5 + 4 unequal charges on the sphere S² with the long-range repulsion −r

9 classical particles lie on the unit sphere in ℝ³: 5 of kind A with charge q = 1 and 4 of kind B with charge q = 6. A pair at chord distance r has the energy qq′ times −r. Enclose the lowest total energy E₀.

Bounds are rounded outwards (lower ones down, upper ones up). Unless stated otherwise, gaps come from the printed bounds, and shares of the gap are rounded so that they add up.

With t = x·y = 1 − r²/2, two unit charges have f(t) = −(2 − 2t)^(1/2). The zonal polynomials of S² are P₁ = t, P₂ = (3t² − 1)/2, P₃ = (5t³ − 3t)/2, P₄ = (35t⁴ − 30t² + 3)/8, … By the addition theorem, Σ_ij z_i z_j P_k(t_ij) ≥ 0 for any weights z.

First take z = q. Then any h = Σ c_k P_k ≤ f with c₁, c₂, … ≥ 0 gives E₀ ≥ [841c₀ − 149h(1)]/2, as Σq = 29 and Σq² = 149. That is the Delsarte–Yudin problem for M = 841/149 ≈ 5.644 equal particles. If their low multipoles vanished, a particle's partners would have Σ t^j = M⟨t^j⟩ − 1, with the uniform average ⟨t^j⟩, that is −1, 0.8814, −1, … The best h of degree m touches f at the nodes t of their Gauss or Radau rule, with weights w, and proves 74.5 Σ w f. The table uses the unrounded t and w.
m | t (w) | f(t) | lower bound
1 | −0.215 (4.64) | −1.559 | −539.44
2 | −1 (0.88), −0.033 (3.77) | −2.000, −1.437 | −534.02

A single h touches f at the same t for all pairs, whatever their charges. Instead give pairs of the kinds a and b their own h_ab = c_ab + Σ G_k[a, b] P_k ≤ f. If the matrices G_k are positive semidefinite, each multipole term T_k = ½ Σ_ij q_i q_j G_k[a_i, a_j] P_k(t_ij) is nonnegative, and E is a constant plus Σ_pairs qq′(f − h_ab) + Σ T_k. A certificate of degree 3, checked in interval arithmetic, is
h_AA = −1.35667 + 0.7919 P₁ + 0.1795 P₂ + 0.0972 P₃
h_AB = −1.35665 + 0.7415 P₁ + 0.1167 P₂ + 0.0187 P₃
h_BB = −1.37794 + 0.6944 P₁ + 0.0759 P₂ + 0.0036 P₃
The G_k pass an exact positivity test, with determinants 7.3×10⁻⁵, 5.2×10⁻⁶, 2.3×10⁻⁷. The constant is qq′c_ab for each pair, less ½q² Σ_k G_k[a, a] for each particle:
E₀ ≥ 10 × (−1.35667) + 120 × (−1.35665) + 216 × (−1.37794) − 2.5 × 1.0686 − 72 × 0.7739 = −532.39204.

Semidefinite programs give the best certificates. The middle columns are the dual optimum's nearest shell with at least 0.05 partners, as t (partners), and are uncertified.
degree | A around A | A around B | B around B | lower bound | seconds
1 | 0.128 (4) | −0.07 (5) | −0.312 (3) | −538.61 | 0.05
2 | 0.511 (4) | 0.201 (3.6) | −0.243 (2.8) | −532.949 | 0.1
3 | 0.781 (2.66) | 0.182 (3.71) | −0.221 (2.69) | −532.387 | 0.1
4 | 0.773 (2.53) | 0.218 (3.51) | −0.231 (2.73) | −532.331 | 0.2
7 | 0.844 (1.97) | 0.241 (3.16) | −0.222 (2.68) | −532.192 | 0.3
14 | 0.845 (1.95) | 0.241 (3.16) | −0.222 (2.68) | −532.191 | 0.6

The best of 800 numerical descents (point group C2v) has its nearest pairs in these ranges (up to four in a row).
pairs | t (partners) | energy of all such pairs
A around A | 0.9 (0.8), 0.82 (0.8), 0.48 (0.8), 0.34 (0.4) | −10.0733
A around B | 0.37 to 0.26 (2), 0.15 (1), −0.08 (0.5), −0.64 (0.5) | −174.9709
B around B | −0.18 to −0.21 (2.5), −0.79 (0.5) | −347.0106
So −532.191 ≤ E₀ ≤ −532.054. Relative to the correlation energy (the 70.72 saved over random positions), the gap is 2.8% with a single h of degree 2, and with matrices 9.3% at degree 1, 1.3% at 2, 0.47% at 3, 0.39% at 4, 0.20% at 7 and 0.19% at 14.

From unrounded values, the last gap comes from T₅ (32%), T₄ (18%), f − h on AB pairs (16%), f − h on BB pairs (10%) and other terms, each no larger (24% in all). In the degree-14 certificate, the top eigenvectors of G₁, G₂, …, times the charges, weight a B 5.57, 3.81, 1.11, −0.88, −1.78 times as much as an A, against the charge ratio 6.